A correlation in the Ising antiferromagnet on a two-dimensional net with coordination 2 and 4

The infinite net has sites A, B and C in each cell (x,y). The bonds are A–B, A–B(1,0), A–B(1,−1), A–C(0,−1), B–C and their translates, where a bare letter means cell 0. Each site has a spin + or −, and δᵢⱼ is 1 for equal spins and 0 otherwise. The Boltzmann weight has a factor (3/5)^δᵢⱼ for each bond. Up to a shift of the energy's zero, that is H = −ΣJσᵢσⱼ with βJ = −0.255. Bound ⟨δᵢⱼ⟩ on sites A and B, averaged over the lattice's symmetries, in any periodic Gibbs state.

Bounds are rounded outwards (lower ones down, upper ones up), and the gaps between them come from the printed numbers.

Averaging over lattice symmetries and reversing all spins keeps a state Gibbs. In a Gibbs state any finite set of free sites has Boltzmann probabilities given its boundary (the Dobrushin–Lanford–Ruelle equations), but the boundary's distribution is unknown. So any quantity's average lies between its least and greatest conditional mean, and terms that average to zero by symmetry may be added to it first. The tables give these conditional means, with one boundary state for each distinct row of means, and in each ⟨X⟩ is the wanted average.

Let site 0 = A be free, with the boundary 1 = B, 2 = B(1,0), 3 = B(1,−1), 4 = C(0,−1). Take X = (δ₀₁ + δ₀₃)/2.
boundary | odds +:− | X
++++ | 81:625 | 81/706
+++− | 9:25 | 9/34
++−+ | 9:25 | 1/2
X is least at ++++, so ⟨X⟩ ≥ 81/706. X is greatest at ++−+, so ⟨X⟩ ≤ 1/2.

Let sites 0 = A and 1 = B be free, with the boundary 2 = B(1,0), 3 = B(1,−1), 4 = C(0,−1), 5 = A(−1,0), 6 = A(−1,1), 7 = C. Take X = δ₀₁, Y = (δ₀₇ + δ₁₄)/2, V = (δ₂₇ + δ₄₅)/2 and W = (δ₀₃ + δ₁₆)/2. By symmetry ⟨Y⟩ = ⟨V⟩ and ⟨X⟩ = ⟨W⟩.
boundary | odds ++:+−:−+:−− | X | Y | V | W | X + (1/12)(Y − V) + (1/3)(X − W) | X + (1/58)(Y − V) − (1/3)(X − W)
++++++ | 729:5625:5625:15625 | 0.592 | 0.230 | 1 | 0.230 | 0.649 | 0.458
+++++− | 81:225:625:625 | 353/778 | 489/778 | 1/2 | 253/778 | 0.507 | 0.413
++++−+ | 81:225:625:625 | 353/778 | 253/778 | 1 | 289/778 | 0.425 | 0.415
++++−− | 81:81:625:225 | 153/506 | 389/506 | 1/2 | 117/506 | 0.348 | 0.283
+++−++ | 81:225:625:625 | 353/778 | 253/778 | 1/2 | 253/778 | 0.482 | 0.408
+++−+− | 81:81:625:225 | 153/506 | 389/506 | 0 | 217/506 | 0.324 | 0.358
+++−−+ | 81:81:625:225 | 153/506 | 217/506 | 1/2 | 117/506 | 0.320 | 0.277
+++−−− | 2025:729:15625:2025 | 0.1985 | 0.8650 | 0 | 0.1350 | 0.292 | 0.192
++−++− | 9:25:25:25 | 17/42 | 25/42 | 0 | 17/42 | 0.454 | 0.415
++−+−+ | 9:25:25:25 | 17/42 | 1/2 | 1/2 | 1/2 | 0.373 | 0.437
++−+−− | 9:9:25:9 | 9/26 | 1/2 | 0 | 9/26 | 0.388 | 0.355
++−−++ | 9:25:25:25 | 17/42 | 1/2 | 1 | 17/42 | 0.363 | 0.396
++−−+− | 9:9:25:9 | 9/26 | 1/2 | 1/2 | 1/2 | 0.295 | 0.397
++−−−+ | 9:9:25:9 | 9/26 | 9/26 | 1 | 9/26 | 7/24 | 0.335
+−++−+ | 9:25:25:25 | 17/42 | 17/42 | 1 | 25/42 | 7/24 | 0.458
+−++−− | 9:9:25:9 | 9/26 | 17/26 | 1/2 | 1/2 | 0.308 | 0.400
+−+−++ | 9:25:25:25 | 17/42 | 17/42 | 1/2 | 1/2 | 0.365 | 0.435
+−+−+− | 9:9:25:9 | 9/26 | 17/26 | 0 | 17/26 | 0.298 | 2081/4524
+−−+−− | 25:25:25:9 | 17/42 | 17/42 | 0 | 17/42 | 0.438 | 0.412
+−−−++ | 9:25:9:9 | 9/26 | 17/26 | 1 | 9/26 | 0.317 | 0.340
X + (1/12)(Y − V) + (1/3)(X − W) is least at ++−−−+ and +−++−+, so ⟨X⟩ ≥ 7/24. X + (1/58)(Y − V) − (1/3)(X − W) is greatest at +−+−+−, so ⟨X⟩ ≤ 2081/4524.

Let sites 0 = C(0,−1), 1 = A and 2 = B be free, with the boundary 3 = B(0,−1), 4 = B(1,0), 5 = B(1,−1), 6 = A(−1,0), 7 = A(−1,1), 8 = C. Take X = δ₁₂, Y = δ₁₅, V = δ₀₆ and W = δ₇₈. By symmetry ⟨X⟩ = ⟨Y⟩ and ⟨V⟩ = ⟨W⟩.
boundary | X | Y | V | W | X + (5/23)(X − Y) − (2/25)(V − W) | X − (5/13)(X − Y) + (1/53)(V − W)
++++++ | 0.5113 | 353/978 | 0.4151 | 1 | 0.591 | 0.442
+++++− | 389/914 | 289/914 | 389/914 | 0 | 0.415 | 0.392
++++−− | 189/578 | 9/34 | 253/578 | 1 | 0.386 | 0.292
+++−++ | 389/914 | 289/914 | 525/914 | 1 | 0.483 | 0.375
+++−+− | 189/578 | 9/34 | 325/578 | 0 | 0.296 | 0.314
+++−−− | 0.256 | 0.228 | 0.554 | 1 | 0.298 | 0.237
++−+++ | 0.3563 | 225/578 | 0.3563 | 1 | 0.401 | 0.357
++−++− | 189/514 | 225/514 | 189/514 | 0 | 0.323 | 0.402
++−+−− | 13/34 | 1/2 | 13/34 | 1 | 0.406 | 0.416
++−−++ | 189/514 | 225/514 | 325/514 | 1 | 0.382 | 0.388
++−−+− | 13/34 | 1/2 | 21/34 | 0 | 0.307 | 0.439
++−−−− | 253/642 | 353/642 | 389/642 | 1 | 0.392 | 0.447
+−++++ | 0.356 | 353/578 | 0.356 | 1 | 0.352 | 0.442
+−+++− | 189/514 | 289/514 | 189/514 | 0 | 0.296 | 0.4495
+−+−++ | 189/514 | 289/514 | 325/514 | 1 | 0.355 | 0.436
+−+−−− | 253/642 | 289/642 | 389/642 | 1 | 0.413 | 0.408
+−−+++ | 0.23055 | 81/434 | 0.30862 | 1 | 0.2954 | 0.201
+−−++− | 117/370 | 81/370 | 117/370 | 0 | 0.312 | 0.285
+−−+−− | 253/578 | 9/34 | 189/578 | 1 | 0.529 | 0.358
+−−−++ | 117/370 | 81/370 | 253/370 | 1 | 0.363 | 0.273
+−−−+− | 253/578 | 9/34 | 389/578 | 0 | 0.421 | 0.384
+−−−−− | 0.546 | 0.305 | 0.663 | 1 | 0.625 | 0.447
X + (5/23)(X − Y) − (2/25)(V − W) is least at +−−+++, so ⟨X⟩ ≥ 0.2954. X − (5/13)(X − Y) + (1/53)(V − W) is greatest at +−+++−, so ⟨X⟩ ≤ 0.4495.

Using every such identity gives a linear program for the boundary states' probabilities. Each row below adds one set of free sites, which replaces any that it contains. Gaps are relative to |⟨δᵢⱼ⟩ − 1/2|, the distance from random states, which is 0.123 at the last row's midpoint.
region added | unknowns | ⟨δᵢⱼ⟩ ≥ | ⟨δᵢⱼ⟩ ≤ | gap | time
each single site | 8 | 0.150 | 0.500 | 285% | 0.01 s
C(0,−1), A | 6 | 0.196 | 0.500 | 247% | <0.01 s
A, B | 26 | 0.316 | 0.428 | 91% | 0.02 s
A, B(1,0) | 40 | 0.320 | 0.428 | 88% | 0.03 s
C(0,−1), A, B | 46 | 0.321 | 0.413 | 75% | 0.02 s
B(0,−1), C(0,−1), A | 60 | 0.335 | 0.412 | 63% | 0.03 s
C(0,−1), A, B, C | 48 | 0.339 | 0.411 | 59% | 0.02 s
C(0,−1), A, B, C, A(0,1) | 78 | 0.347 | 0.408 | 50% | 0.05 s
C(0,−1), A, C, B(1,0), C(1,0), A(0,1) | 128 | 0.352 | 0.404 | 42% | 0.2 s
C(0,−1), C(1,−1), A, C, A(1,0), B(1,0), A(0,1) | 200 | 0.368 | 0.387 | 15% | 0.6 s

In row 9, the range is [0.295, 0.483] from one region and its own symmetries alone, the same with identities between single sites and [0.351, 0.405] with those between pairs. The largest shifts, in total variation, that each neighbour alone can cause in a site's distribution sum to as much as 4×4/17 ≈ 0.941, so Dobrushin's criterion proves the Gibbs state unique. With the weight (3/5)^(δᵢⱼ) changed to w^(δᵢⱼ), row 9 gives [0.154, 0.346] at w = 1/4, [0.243, 0.366] at w = 2/5, [0.419, 0.439] at w = 3/4 and [0.450, 0.459] at w = 5/6.